A Landau-level droplet of five spin-polarized fermions at L = 22 with second-level Coulomb repulsion: bounds from smaller clusters

Five spin-polarized fermions in the plane are restricted to one Landau level, with orbitals of angular momentum 0, 1, 2, … and total angular momentum L = 22, which leaves 47 states. A pair of relative angular momentum m (odd) has the energy V_m = [(2m − 1)!!/(2m)!!] (8m − 3)(8m − 11)/[16(2m − 1)(2m − 3)], which is 1/r in the n = 1 level, scaled. Bound the least interaction energy E.

Bounds are rounded outwards (lower ones down, upper ones up), the certificate's constant down, and the first term of each S(x) up. Gaps come from the printed numbers.

The energy is Σ V_m n_m, where n_m ≥ 0 is the mean number of pairs with that m, so conditions on the n_m bound it from below. The m of the 10 pairs sum to 5/2 times the part of L that isn't in the centre of mass, so Σ m n_m ≤ 5·22/2 = 55, a mean m ≤ 11/2. The optimum, on the convex hull of V_m, is n₅ = 7.5 and n₇ = 2.5, with V₅ = 1073/4096 and V₇ ≈ 0.2184, so E ≥ 7.5·(1073/4096) + 2.5·0.2184 → 2.51.

The guiding-centre structure factor at wave number √x is a mean square. Averaged over directions, that says S(x) = 2.5 exp(x/2) + Σ n_m L_m(x) ≥ 0, with Laguerre's L_m. With the first term rounded up, that optimum has S(0.6) ≈ 3.38 + 7.5·(−0.534) + 2.5·(−0.504) ≈ −1.9. Imposing it at 19 points up to x = 5 gives 2.73, at n₁ ≈ 1.90, n₅ ≈ 1.81 and n₇ ≈ 6.29 (rounded afterwards). The rounded certificate is V_m ≥ 0.444 − 0.0236 m + 0.12 L_m(0.6) for m = 1, 3, …, 21, so E ≥ 10·0.444 − 0.0236·55 − 0.12·3.38 ≥ 2.73.

Clusters give another bound. Let e_k(M) be the least energy of k particles with angular momentum M. Any k of the five have the same energy per pair as the whole, and a mean internal M ≤ 22(k − 1)/4, so the lower convex hull of e_k over all M ≤ 22 bounds that energy. Only M near the mean are listed, but the hull also takes in the others, bounded by diagonalization or by the hull for k − 1.
k = 3, mean M ≤ 11: for M = 6 to 16, e₃ ≥ 1.0775, 1.0704, 0.9849, 0.8801, 0.8801, 0.8495, 0.7437, 0.7437, 0.7316, 0.6518, 0.6518. The hull rests on M = 9 and 12, so E ≥ (10/3)·[(1/3)·0.8801 + (2/3)·0.7437] ≥ 2.63.
k = 4, mean M ≤ 33/2: for M = 12 to 21, e₄ ≥ 1.9828, 1.8956, 1.8069, 1.8069, 1.7238, 1.6782, 1.5858, 1.5858, 1.5417, 1.5102. The hull rests on M = 14 and 18, so E ≥ (10/6)·[(3/8)·1.8069 + (5/8)·1.5858] ≥ 2.78.

From above, the best single configuration, in the orbitals 0, 4, 5, 6, 7, has n₁, n₃, …, n₁₅ ≈ 1.79, 3.14, 1.46, 0.92, 1.17, 1.10, 0.42, 0 and, from all its unrounded n_m, E ≤ 3.02. Diagonalization gives 1.18, 3.23, 2.00, 1.34, 0.91, 0.72, 0.44, 0.16 and E ≤ 2.91.
bound | largest matrix | E ≥ | gap/2.91 | time
pairs | 1 | 2.51 | 14% | –
pairs and S(x) | 1 | 2.73 | 6.2% | 2 ms
k = 3 | 21 | 2.63 | 9.6% | 10 ms
k = 4 | 64 | 2.78 | 4.5% | 20 ms

For L = 19 to 24, the best of these methods, rerun at each L, put E in [2.98, 3.09], [2.91, 3.00], [2.85, 3.00], [2.78, 2.91], [2.71, 2.82], [2.64, 2.78].